The first gap of a non-separable three-dimensional optical lattice, without searching the zone

An atom in the infinite continuum has H = −(∂x² + ∂y² + 0.75∂z²) + V, of period 2π in each coordinate, with

V = −C₁ − 1.5 C₂ − 1.5 C₃ + 0.4 C₄ − 0.5 C₅ − 0.3 C₆ + 0.5 C₇ − 0.2 C₈
C₁ = cos x
C₂ = cos y
C₃ = cos z
C₄ = cos x cos y
C₅ = cos x cos z
C₆ = cos x cos y cos z
C₇ = cos 2y cos z
C₈ = cos 2x cos 2y

All quantities are dimensionless, and Eₙ(k) is the nth Bloch level. Bound Δ = min E₂(k) − max E₁(k).

Bounds are rounded outwards (lower ones down, upper ones up). Percentages and bounds on Δ come from the printed numbers.

First compare with separable potentials. For factors in [−1, 1], a product falls short of 1 by at most the sum of their shortfalls, and is at most the mean of their squares. Both bounds are exact at the origin:

−1 + cos x + cos y ≤ C₄ ≤ 1/2 + (1/4) cos 2x + (1/4) cos 2y
−1 + cos x + cos z ≤ C₅ ≤ 1/2 + (1/4) cos 2x + (1/4) cos 2z
−2 + cos x + cos y + cos z ≤ C₆ ≤ 1/2 + (1/6) cos 2x + (1/6) cos 2y + (1/6) cos 2z
−1 + cos 2y + cos z ≤ C₇ ≤ 1/2 + (1/4) cos 4y + (1/4) cos 2z
−1 + cos 2x + cos 2y ≤ C₈ ≤ 1/2 + (1/4) cos 4x + (1/4) cos 4y
V ≥ V₋ = −1.4 − 0.6 cos x − 0.175 cos 2x − 0.05 cos 4x − 1.1 cos y + 0.45 cos 2y − 0.05 cos 4y − cos z − 0.175 cos 2z
V ≤ V₊ = 1.75 − 1.8 cos x − 0.1 cos 2x − 1.8 cos y − 0.1 cos 2y + 0.125 cos 4y − 2.3 cos z + 0.125 cos 2z

Their bands are sums of one-dimensional bands, whose edges are periodic or antiperiodic levels. Leaving out the constants:

axis | V₋: band 1 starts above | V₋: band 2 starts above | V₊: band 1 ends below
x | −0.180 | 0.521 | −0.947
y | −0.380 | 0.462 | −0.945
z | −0.492 | 0.523 | −1.370

So E₁ ≤ 1.75 − 0.947 − 0.945 − 1.37 = −1.512 and, exciting along x, E₂ ≥ −1.4 + 0.521 − 0.38 − 0.492 = −1.751. These bounds overlap, so they don't decide whether there is a gap.

Next put walls at x, y, z = ±π. Every Bloch state is allowed by free (Neumann) walls, and every state within hard (Dirichlet) walls obeys any Bloch condition. So at all k, E₂ is at least the second free level N₂, and E₁ at most the first hard level D₁. The box's states separate by parity. Term by term V ≥ −(1×1 + 1.5×1 + 1.5×1 + 0.4×1 + 0.5×1 + 0.3×1 + 0.5×1 + 0.2×1) = −5.9, and subdividing the cell proves V ≥ v = −4.11.

The factor cosⁿ(x/2) vanishes on the walls, and has ⟨−∂x²⟩ = n²/(8n − 4) and ⟨cos hx⟩ = n!²/[(n − h)!(n + h)!]. The product with n = 2, 2 and 4 has kinetic energy 1/3 + 1/3 + 3/7, and ⟨C₁⟩ = 2/3, ⟨C₂⟩ = 2/3, ⟨C₃⟩ = 4/5, ⟨C₄⟩ = 4/9, ⟨C₅⟩ = 8/15, ⟨C₆⟩ = 16/45, ⟨C₇⟩ = 2/15 and ⟨C₈⟩ = 1/36. So D₁ ≤ −1.905, which with the bound from V₋ gives Δ ≥ 0.154.

N₂ is the least of the second all-even free level and the other parities' lowest ones.

In large bases of sines and cosines, Ritz's method and a Schur complement, with V ≥ −4.11 on the omitted functions, give:

walls | first function | its energy | lowest level | second level
free | 1 | 0 | [−1.993, −1.992] | [−0.076, −0.075]
free | sin(z/2) | 0.9375 | [−0.578, −0.577] | –
free | sin(y/2) | 1 | [−0.92241, −0.92240] | –
free | sin(x/2) | 0.75 | [−0.808, −0.807] | –
free | sin(y/2) sin(z/2) | 1.9375 | [0.568, 0.569] | –
free | sin(x/2) sin(z/2) | 1.5625 | [0.274, 0.275] | –
free | sin(x/2) sin(y/2) | 1.85 | [0.287, 0.288] | –
free | sin(x/2) sin(y/2) sin(z/2) | 2.7 | [1.603, 1.604] | –
hard | cos(x/2) cos(y/2) cos(z/2) | −1.375 | [−1.95235, −1.95234] | –

So N₂ ≥ −0.92241, from the sin(y/2) level, D₁ ≤ −1.95234, and Δ ≥ 1.02993. Conversely, E₂ ≤ −0.92240 at k = (0, 1/2, 0) and E₁ ≥ −1.95235 at (1/2, 1/2, 1/2), so Δ ≤ 1.02995. Reflected in the walls, a box's states are Bloch states, and here the walls lose nothing within the precision. Smaller bases, with at least one function for each level, fall short of that upper bound on Δ as follows.

kinetic energy up to | free functions | N₂ ≥ | D₁ ≤ | Δ ≥ | relative shortfall | time
1 | 13 | −3.32 | −1.37 | −1.95 | 289% | 0.1 s
2.5 | 36 | −2.18 | −1.68 | −0.50 | 149% | 0.2 s
5 | 88 | −0.986 | −1.927 | 0.941 | 8.6% | 86 ms
10 | 213 | −0.9227 | −1.9515 | 1.0288 | 0.11% | 0.1 s
20 | 548 | −0.92242 | −1.95234 | 1.02992 | 0.0029% | 0.3 s

Moving one pair of walls to 0 and 2π gives N₂ ≥ −1.974 and D₁ ≤ −0.783 for x; N₂ ≥ −1.973 and D₁ ≤ −0.904 for y; N₂ ≥ −1.991 and D₁ ≤ −0.518 for z. Each of these fails to separate the bands.